Exactly solvable pieces for the spin-1 Heisenberg model on the bilayer Shastry–Sutherland lattice, J = (1/2, 1, 1)

Spins 1 sit on the infinite bilayer Shastry–Sutherland lattice. Its 2D cell has eight sites (A1 to A8), and A2(0,1) is A2 shifted by (0,1) cells. Each cell's 24 bonds form three symmetry classes:
class 1, J₁ = 1/2: A1–A2, A1–A2(0,1), A1–A3, A1–A3(−1,0), A2–A4, A2–A4(−1,0), A3–A4, A3–A4(0,1), A5–A6, A5–A6(1,0), A5–A8, A5–A8(0,−1), A6–A7, A6–A7(0,−1), A7–A8, A7–A8(−1,0) (in a layer, making separate nets)
class 2, J₂ = 1: A1–A4(−1,1), A2–A3, A5–A7(1,−1), A6–A8 (in a layer, making dimers)
class 3, J₃ = 1: A1–A7, A2–A6, A3–A8, A4–A5 (rungs, making dimers)
H = Σ J Sᵢ·Sⱼ counts each bond once, with ħ = 1. Bound the ground-state energy per site, e.

Decimal bounds are rounded outwards (lower ones down, upper ones up). Gaps and percentages come from the printed numbers.

Let cₖ be the mean of ⟨S·S⟩ over class k. The classes have 2, 1/2 and 1/2 bonds per site, so e = c₁ + (1/2)c₂ + (1/2)c₃. An operator inequality on a small piece, averaged over its symmetry copies, constrains c₁, c₂ and c₃ in any state. Minimizing e under such constraints gives a lower bound. A piece's sites are numbered as listed, and a sum of spins shares its letter with its quantum number.

Single bonds allow −2 ≤ c₁, c₂, c₃ ≤ 1, so e ≥ −4, with the optimum c = (−2, −2, −2).

Stars.
(a) On the four-arm star {A1, A2, A3, A7, A4(−1,1)}, K = S₂+S₃+S₄+S₅ and T = S₁+K give S₁·K = (1/2)T(T+1) − (1/2)K(K+1) − 1, with minimum −5 at (K, T) = (4, 3) (next −4 at (3, 2), then −3 at (2, 1)). Its bonds 1–2, 1–3 (class 1), 1–5 (class 2) and 1–4 (class 3) give 2c₁ + c₂ + c₃ ≥ −5, which the last optimum's −8 violates.
By (a), e = (1/2)(2c₁ + c₂ + c₃) ≥ −5/2, now at c = (−1, −2, −1).

Simplices.
(b) On the triangle {A1, A2, A3}, T = S₁+S₂+S₃ gives S₁·S₂ + S₁·S₃ + S₂·S₃ = (1/2)T(T+1) − 3, with minimum −3 at T = 0 (next −2 at 1, then 0 at 2). Its bonds 1–2, 1–3 (class 1) and 2–3 (class 2) give 2c₁ + c₂ ≥ −3, which the last optimum's −4 violates.
They gain nothing, as c = (−1, −1, −2) has the same energy and satisfies the earlier ones and the one inequality kept for these pieces.

Complete multipartite pieces gain nothing, as c = (−1, −1, −2) still satisfies all 3 inequalities kept for these pieces, which aren't listed here.

Pieces with weighted inner bonds.
(c) On the tailed triangle {A1, A7, A2, A3}, K = S₃+S₄, L = S₂+K and T = S₁+L give 2S₁·L + S₃·S₄ = T(T+1) − L(L+1) + (1/2)K(K+1) − 4, with minimum −7 at (K, L, T) = (1, 2, 1) and (2, 3, 2) (next −6 at (0, 1, 0)). Its bonds 1–3, 1–4 (class 1), 3–4 (class 2) and 1–2 (class 3), counted with their weights, give 4c₁ + c₂ + 2c₃ ≥ −7, which the last optimum's −9 violates.
(d) The tailed triangle {A1, A7, A2(0,1), A4(−1,1)} has the levels of (c). Its bonds 1–3, 3–4 (class 1), 1–4 (class 2) and 1–2 (class 3), counted with their weights, give 3c₁ + 2c₂ + 2c₃ ≥ −7, which the last optimum's −9 violates.
(e) On the 7-site piece {A1, A7, A2, A3, A4(−1,1), A2(0,1), A3(−1,0)}, K = S₃+S₄, L = S₆+S₇, M = S₅+L, N = S₂+K+M and T = S₁+N give 2S₁·N + S₅·L + S₃·S₄ = T(T+1) − N(N+1) + (1/2)M(M+1) − (1/2)L(L+1) + (1/2)K(K+1) − 5, with minimum −12 at (K, L, M, N, T) = (1, 2, 1, 3, 2), (1, 2, 2, 4, 3), (2, 2, 1, 4, 3) and (2, 2, 2, 5, 4) (next −11). Its bonds 1–3, 1–4, 1–6, 1–7, 5–6, 5–7 (class 1), 1–5, 3–4 (class 2) and 1–2 (class 3), counted with their weights, give 10c₁ + 3c₂ + 2c₃ ≥ −12, which the last optimum's −17 violates.
By (c), (d) and (e), e = (1/32)(4c₁ + c₂ + 2c₃) + (3/16)(3c₁ + 2c₂ + 2c₃) + (1/32)(10c₁ + 3c₂ + 2c₃) ≥ −7/32 − 21/16 − 3/8 = −61/32, now at c = (−5/8, −5/8, −31/16).

Trial states give upper bounds.
Point the spins in a plane, with A1 at 0°, A2 at 120°, A3 at 240°, A4 at 0°, A5 at 180°, A6 at 300°, A7 at 180°, A8 at 60°, and turn them by 0° and 120° per cell along the two axes. Then c₁ = cos 120°, c₂ = cos 120° and c₃ = cos 180°, so e ≤ −5/4 = −1.25.
Or isolate the squares {A1, A5(−1,1), A7, A4(−1,1)} and {A2, A8, A3, A6}, repeated in every cell. Rotation-averaged ground states make all other bonds vanish. On {A1, A5(−1,1), A7, A4(−1,1)}, K = S₁+S₂, L = S₃+S₄ and T = K+L give K·L = (1/2)T(T+1) − (1/2)L(L+1) − (1/2)K(K+1), with minimum −6 at (K, L, T) = (2, 2, 0). So e ≤ (−2 × 6)/8 = −3/2 = −1.5.

Each row keeps the pieces above it, except in the last column. Gaps run from the exact fractions above to the −3/2 of the product of pieces, relative to its magnitude.
pieces added | inequalities kept for these pieces (the strongest for each left side) | e ≥ | gap | e ≥ from these and single bonds
single bonds | 6 | −4.0000 | 167% | −4.0000
stars | 13 | −2.5000 | 67% | −2.5000
simplices | 1 | −2.5000 | 67% | −2.5000
complete multipartite pieces | 3 | −2.5000 | 67% | −3.0000
pieces with weighted inner bonds | 90 | −1.9063 | 27% | −1.9063
The last column also rests on:
  4c₁ ≥ −6, from equal weights on the square {A1, A4, A2, A3} (opposite corners first)
  2c₂ + 2c₃ ≥ −6, from equal weights on the square {A1, A5(−1,1), A7, A4(−1,1)} (opposite corners first)
  for simplices, e = (1/2)c₃ + (1/2)(2c₁ + c₂) ≥ −1 − 3/2 = −5/2
  for complete multipartite pieces, e = (1/4)(4c₁) + (1/4)(2c₂ + 2c₃) ≥ −3/2 − 3/2 = −3
Of the inequalities kept in all rows together, 100 aren't printed above, as no bound in the table needs them.

So −1.9063 ≤ e ≤ −1.5000. With e ≤ −3/2, single bonds and the lettered inequalities force −1.167 ≤ c₁ ≤ 0.500; c₃ ≤ 0.000.

Varying J₃ alone also uses:
  4c₁ + 3c₂ ≥ −6, from weights 3 (3–4) and 1 (1–3, 1–4, 2–3, 2–4) on the braced square {A1, A4, A2, A3}
  2c₁ + 2c₂ + c₃ ≥ −5, from weights 1 (1–2, 1–3, 1–4, 1–5, 4–5) on the 5-site piece {A1, A7, A4(−1,1), A2, A3}
  7c₁ + 4c₂ ≥ −9, from weights 2 (1–2, 1–3, 1–4, 1–5, 4–5) and 1 (2–3) on the bow tie {A1, A2(0,1), A4(−1,1), A2, A3}
  10c₁ + 4c₂ ≥ −11, from weights 2 (1–2, 1–3, 1–4, 1–5, 1–6, 2–3) and 1 (4–5, 4–6) on the 6-site piece {A1, A2, A3, A4(−1,1), A2(0,1), A3(−1,0)}
  10c₁ + 4c₂ + 2c₃ ≥ −13, from weights 2 (1–2, 1–3, 1–4, 1–5, 1–6, 1–7, 3–4) and 1 (5–6, 5–7) on the 7-site piece {A1, A7, A2, A3, A4(−1,1), A2(0,1), A3(−1,0)}
The bound is then a broken line:
J₃ | optimal c | e ≥
0 to 1/6 | (−2/3, −13/12, −1) | −29/24 − (1/2)J₃
1/6 to 2/7 | (−3/5, −6/5, −11/10) | −6/5 − (11/20)J₃
2/7 to 1/2 | (−1/2, −4/3, −4/3) | −7/6 − (2/3)J₃
1/2 to 3/4 | (−1/2, −5/4, −3/2) | −9/8 − (3/4)J₃
3/4 to 10/11 | (−4/7, −1, −23/14) | −15/14 − (23/28)J₃
10/11 to 6/5 | (−5/8, −5/8, −31/16) | −15/16 − (31/32)J₃
6/5 to 2 | (−3/5, −3/5, −2) | −9/10 − J₃